Stretching zero-point energy of lactaldehyde

Consider the 6 bonds to hydrogen of lactaldehyde (SMILES CC(O)C=O), with the dihedrals O–C–C–O near 5° and C(also bonded to H and O)–C–O–H near 5°, leaving out all other motion: 1 is C–H (1.119 Å, a = 1.98 Å⁻¹); 2 is C–H (1.116 Å, a = 2.01 Å⁻¹); 3 is O–H (0.974 Å, a = 2.41 Å⁻¹); 4 is C–H (1.102 Å, a = 1.93 Å⁻¹); 5 is C–H (1.100 Å, a = 1.93 Å⁻¹); 6 is C–H (1.101 Å, a = 1.93 Å⁻¹). With Δrᵢ a bond's extension and aᵢ its Morse parameter, let xᵢ = aᵢΔrᵢ ∈ ℝ, pᵢ = −i∂/∂xᵢ and yᵢ = 1 − exp(−xᵢ). Wilson's kinetic matrix and B3LYP/def2-SVP force constants, rounded and without couplings under 0.4%, give symmetric matrices g and f. In cm⁻¹, H = p·gp + y·fy, with

p·gp = 71.1p₁² + 73.3p₂² + 103p₃² + 67.5(p₄² + p₅² + p₆²) − 3.3(p₄p₅ + p₅p₆) − 3.4p₄p₆,
y·fy = 30500y₁² + 29400y₂² + 33100y₃² + 35700y₄² + 36200y₅² + 35800y₆² + 300(y₁y₃ + y₅y₆) − 280y₂y₃.

Bound its lowest eigenvalue E. All claims are about this model, not about experiment.

Bounds, including any figure marked "at least", are rounded outwards (lower ones down, upper ones up); within lower bounds, ε and d·η/2 are rounded up, and the bonds' energies down. The percentages below come from the printed numbers.

Uncoupled, each bond would be a Morse oscillator with energy √(gᵢᵢfᵢᵢ) − gᵢᵢ/4, in all 1454.8247 + 1449.6736 + 1820.6790 + 1535.4619 + 1546.2949 + 1537.6346 = 9344.5687. Since |2gᵢⱼpᵢpⱼ| ≤ ε(gᵢᵢpᵢ² + gⱼⱼpⱼ²) for ε = |gᵢⱼ|/√(gᵢᵢgⱼⱼ), and likewise for f, paying for the cross terms leaves the shares (1, 1, 1, 0.949, 0.95, 0.949) of the gᵢᵢ and (0.995, 0.995, 0.99, 1, 0.995, 0.995) of the fᵢᵢ. So E ≥ 1451.13 + 1445.99 + 1811.42 + 1496.21 + 1503.74 + 1494.54 = 9203.03, and with one quantum in bond 2 the next level is at least 11985.08.

Completing a square with any vector field F(x) gives p·gp ≥ div F − F·g⁻¹F. Take F = N(y − η) for a matrix N with diagonal d, so that div F = Σdᵢ(1 − yᵢ), and put η = f⁻¹d/2. What remains is a quadratic form, and

E ≥ tr N − d·η/2 whenever f − Nᵀg⁻¹N ⪰ 0.

For N = diag(1468.7, 1464.3, 1838.8, 1513.2, 1527.7, 1518.6) that matrix has the pivots 161, 148, 1.02, 1730, 1160, 3.64, and E ≥ 9331.3 − 109.57. The choice N = √(gf) makes the matrix vanish. Its trace is half the sum of the harmonic frequencies 2935.9, 2945.1, 3038.5, 3144.9, 3155.0, 3693.0, which before their rounding is at least 9456.2186. It has d = (1472.59, 1467.99, 1846.42, 1552.09, 1562.89, 1554.22) and η = (0.0240, 0.0251, 0.0279, 0.0217, 0.0215, 0.0216), whose unrounded values give d·η/2 ≤ 112.3112.

From above, take the product of exp(−bᵢ(1 − mᵢ)xᵢ + bᵢyᵢ), with b = (20.71, 20.03, 17.93, 23, 23.16, 23.03) and means ⟨y⟩ = m = (0.024, 0.0251, 0.0279, 0.0217, 0.0215, 0.0216). Its energy is 4616.600 (kinetic) + 4615.868 (variances) + 112.247 (m·fm). Ritz's method multiplies it by polynomials in y. Each distance below is to the best opposite bound, 9343.913514 or 9343.913516, relative to the anharmonic correction 112.3112.

method | bound | distance | time
N diagonal | ≥ 9221.73 | 109% | 30 ms
N on bonds that meet (12 entries) | ≥ 9329.1 | 13% | 20 ms
N full (36 entries) | ≥ 9343.9074 | 0.0054% | 8 ms
degree 0 (1 function) | ≤ 9344.72 | 0.72% | 30 ms
degree 2 (28 functions) | ≤ 9343.926 | 0.011% | 30 ms
degree 4 (210 functions) | ≤ 9343.913534 | 1.8×10⁻⁵% | 50 ms
degree 6 (924 functions) | ≤ 9343.913516 | 1.8×10⁻⁶% | 50 ms

Temple's inequality, with the variance 0.001229 at degree 6 and the next level's bound 11985.08, gives E ≥ 9343.913514. That beats the full N. So 9343.913514 ≤ E ≤ 9343.913516 for lactaldehyde, and the uncoupled value is too high by at least 0.65.

Forcing some entries of N to zero, and maximizing its trace again, shows what the 5 kinds of pair with the largest |NᵢⱼNⱼᵢ| are worth; the loss is the fall in the lower bound. Couplings are relative to the geometric mean of the diagonal, and the correlation of the y's is the Ritz state's.

pairs | bonds | in g | in f | correlation | loss
(4,6) | C–H, C–H | −0.025 | 0 | −0.013 | 38
(4,5) | C–H, C–H | −0.024 | 0 | −0.012 | 37
(5,6) | C–H, C–H | −0.024 | 0.004 | −0.014 | 31
(1,3) | C–H, O–H | 0 | 0.005 | −0.002 | 7.6
(2,3) | C–H, O–H | 0 | −0.004 | 0.002 | 7.2

For other masses, recalculate the full N, and the Ritz value at degree 6 with b and m adapted to the new g. A deuteron on bond 1 makes g₁₁ = 38.34 and 8960.8196 ≤ E ≤ 8960.8257. A deuteron on bond 2 makes g₂₂ = 39.54 and 8962.5837 ≤ E ≤ 8962.5898. A deuteron on bond 3 makes g₃₃ = 54.46 and 8852.2335 ≤ E ≤ 8852.2396. A deuteron on bond 4 makes g₄₄ = 36.37 and 8938.5542 ≤ E ≤ 8938.5615. A deuteron on bond 5 makes g₅₅ = 36.37 and 8935.6316 ≤ E ≤ 8935.6389. A deuteron on bond 6 makes g₆₆ = 36.37 and 8937.9277 ≤ E ≤ 8937.9350. In this model deuterium therefore prefers bond 3 (O–H), by at least 83 cm⁻¹.

Gaps and ratios use the printed bounds unless stated. Intermediate decimals and uncertified values are each rounded from full precision. The final lower bound is from Temple's inequality.